Critical couplings of the finite-range well r²(1 − r)², from Birman–Schwinger traces

In the continuum in three dimensions, H = −∇² − g v(r) (ħ = 1, mass ½), with v(r) = r²(1 − r)² for r < 1 and v = 0 beyond. Bound states with ℓ = 3 appear at couplings g₁ < g₂ < …. Bound the first two from the sums Tₙ = Σⱼ gⱼ⁻ⁿ, then repeat for ℓ = 4 and for ℓ = 5.

Bounds are rounded outwards (lower ones down, upper ones up). Percentages come from the printed numbers.

At zero energy the radial function is r³f, with f″ + 8f′/r = −g v f and f(0) = 1. It joins 1/r⁴ at r = 1 when the Jost function D(g) = f(1) + f′(1)/7 vanishes. In f = Σ(−g)ⁿfₙ, with f₀ = 1, the step from v fₙ to fₙ₊₁ turns r^p into r^(p+2)/((p + 2)(p + 9)). With D = Σ(−g)ⁿdₙ, so that dₙ₊₁ = ∫₀¹ r v fₙ dr/7:

v f₀ = r² − 2r³ + r⁴
f₁ = r⁴/44 − r⁵/30 + r⁶/78
d₁ = 1/28 − 2/35 + 1/42 = 1/420 ≈ 0.002380952
v f₁ = r⁶/44 − 13r⁷/165 + 877r⁸/8580 − 23r⁹/390 + r¹⁰/78
f₂ = r⁸/5280 − 13r⁹/23760 + 877r¹⁰/1458600 − 23r¹¹/77220 + r¹²/17784
d₂ = 1/2464 − 13/10395 + 877/600600 − 23/30030 + 1/6552 = 47/21621600 ≈ 2.173752×10⁻⁶
d₃ ≈ 1.066076×10⁻⁹, d₄ ≈ 3.272297×10⁻¹³, d₅ ≈ 6.880690×10⁻¹⁷, d₆ ≈ 1.052889×10⁻²⁰

Decimals are shown rounded, and later steps use unrounded values. D is the determinant Π(1 − g/gⱼ) of a positive kernel, so T₁ = d₁, T₂ = d₁T₁ − 2d₂, and so on by Newton's identities:

T₂ = 1/176400 − 47/10810800 = 1/756756 ≈ 1.321430×10⁻⁶
T₃ = 1/317837520 − 47/9081072000 + 3127/977728752000 = 1/855512658 ≈ 1.168890×10⁻⁹
T₄ ≈ 2.783071×10⁻¹² − 2.872461×10⁻¹² + 2.538277×10⁻¹² − 1.308919×10⁻¹² ≈ 1.139968×10⁻¹²
T₅ ≈ 1.146993×10⁻¹⁵, T₆ ≈ 1.167295×10⁻¹⁸

Positivity means Tₙ^(−1/n) < g₁ < Tₙ₋₁/Tₙ. By Bonferroni's inequalities, the first zero of D cut off at order n is a lower bound for odd n and an upper one for even n. A validated node count gives 975.365 < g₁ < 975.366, and brackets give each printed bound's relative error, from the middle of that interval.

n | Tₙ^(−1/n) | Tₙ₋₁/Tₙ | zero at order n
1 | 420 (57%) | none | 420 (57%)
2 | 869 (11%) | 1802 (85%) | none
3 | 949 (2.7%) | 1131 (16%) | 736 (25%)
4 | 967.7 (0.79%) | 1026 (5.2%) | none
5 | 972.9 (0.25%) | 994 (1.9%) | 947 (2.9%)
6 | 974.54 (0.085%) | 982.7 (0.75%) | 979.7 (0.44%)

Four traces also define a 2×2 Ritz problem, (T₁ − gT₂)(T₃ − gT₄) = (T₂ − gT₃)², or g² − 8349.304g + 7401953 = 0. Its roots G₁ ≈ 1008.303 and G₂ ≈ 7341.001 give g₁ ≤ 1009, 1.5 times closer than T₃/T₄, and g₂ ≤ 7342. Taking G₂⁻⁴ ≈ 3.44×10⁻¹⁶ out of T₄ raises that trace's bound from 967.780 to g₁ ≥ 967.853, which removes 0.96% of its error. Taking G₁⁻³ ≈ 9.7550×10⁻¹⁰ out of T₃ gives g₂ ≥ 1729, which is 27% below the node count's g₂ ≈ 2364.8.

For ℓ = 4, the divisor is (p + 2)(p + 11) and D = f(1) + f′(1)/9:
v f₀ = r² − 2r³ + r⁴
f₁ = r⁴/52 − r⁵/35 + r⁶/90
d₁ = 1/36 − 2/45 + 1/54 = 1/540 ≈ 0.001851852
v f₁ = r⁶/52 − 61r⁷/910 + 1433r⁸/16380 − 16r⁹/315 + r¹⁰/90
f₂ = r⁸/7072 − 61r⁹/147420 + 1433r¹⁰/3112200 − 4r¹¹/17325 + r¹²/22680
d₂ = 1/3744 − 61/73710 + 1433/1474200 − 16/31185 + 1/9720 = 271/194594400 ≈ 1.392640×10⁻⁶
d₃ ≈ 5.845686×10⁻¹⁰, d₄ ≈ 1.577580×10⁻¹³
T₂ = 1/291600 − 271/97297200 = 47/72972900 ≈ 6.440747×10⁻⁷
T₃ = 47/39405366000 − 271/105080976000 + 72221/41181935034240 ≈ 3.674733×10⁻¹⁰
T₄ ≈ 6.805061×10⁻¹³ − 8.969644×10⁻¹³ + 1.0825345×10⁻¹² − 6.310318×10⁻¹³ ≈ 2.350444×10⁻¹³
Then g² − 12146.37g + 1.624966×10⁷ = 0, so 1436 ≤ g₁ ≤ 1531 and, from T₃, 2242 ≤ g₂ ≤ 10616.

For ℓ = 5, the divisor is (p + 2)(p + 13) and D = f(1) + f′(1)/11:
v f₀ = r² − 2r³ + r⁴
f₁ = r⁴/60 − r⁵/40 + r⁶/102
d₁ = 1/44 − 2/55 + 1/66 = 1/660 ≈ 0.001515152
v f₁ = r⁶/60 − 7r⁷/120 + 13r⁸/170 − 91r⁹/2040 + r¹⁰/102
f₂ = r⁸/9120 − 7r⁹/21600 + 13r¹⁰/35700 − 91r¹¹/493680 + r¹²/28152
d₂ = 1/5280 − 7/11880 + 13/18700 − 91/246840 + 1/13464 = 43/44431200 ≈ 9.677884×10⁻⁷
d₃ ≈ 3.545762×10⁻¹⁰, d₄ ≈ 8.524211×10⁻¹⁴
T₂ = 1/435600 − 43/22215600 = 1/2776950 ≈ 3.601073×10⁻⁷
T₃ = 1/1832787000 − 43/29324592000 + 3280349/3083821665724800 ≈ 1.429996×10⁻¹⁰
T₄ ≈ 2.16666029×10⁻¹³ − 3.48507680×10⁻¹³ + 5.37236617×10⁻¹³ − 3.40968432×10⁻¹³ ≈ 6.442653×10⁻¹⁴
Then g² − 16761.52g + 3.161403×10⁷ = 0, so 1985 ≤ g₁ ≤ 2167 and, from T₃, 2819 ≤ g₂ ≤ 14596.

In these two cases node counts give g₁ ≈ 1456.3 and 2027.2, and g₂ ≈ 3073.5 and 3871.3, so g₂/g₁ goes from 2.42 to 2.11 and 1.91. Bargmann's 1/T₁ now falls short of g₁ by 63% and 67%, and T₂^(−1/2) by 14% and 18%. These intervals don't order the second ℓ = 3 level and the first ℓ = 5 level, which the node count puts at g ≈ 2364.8 and 2027.2.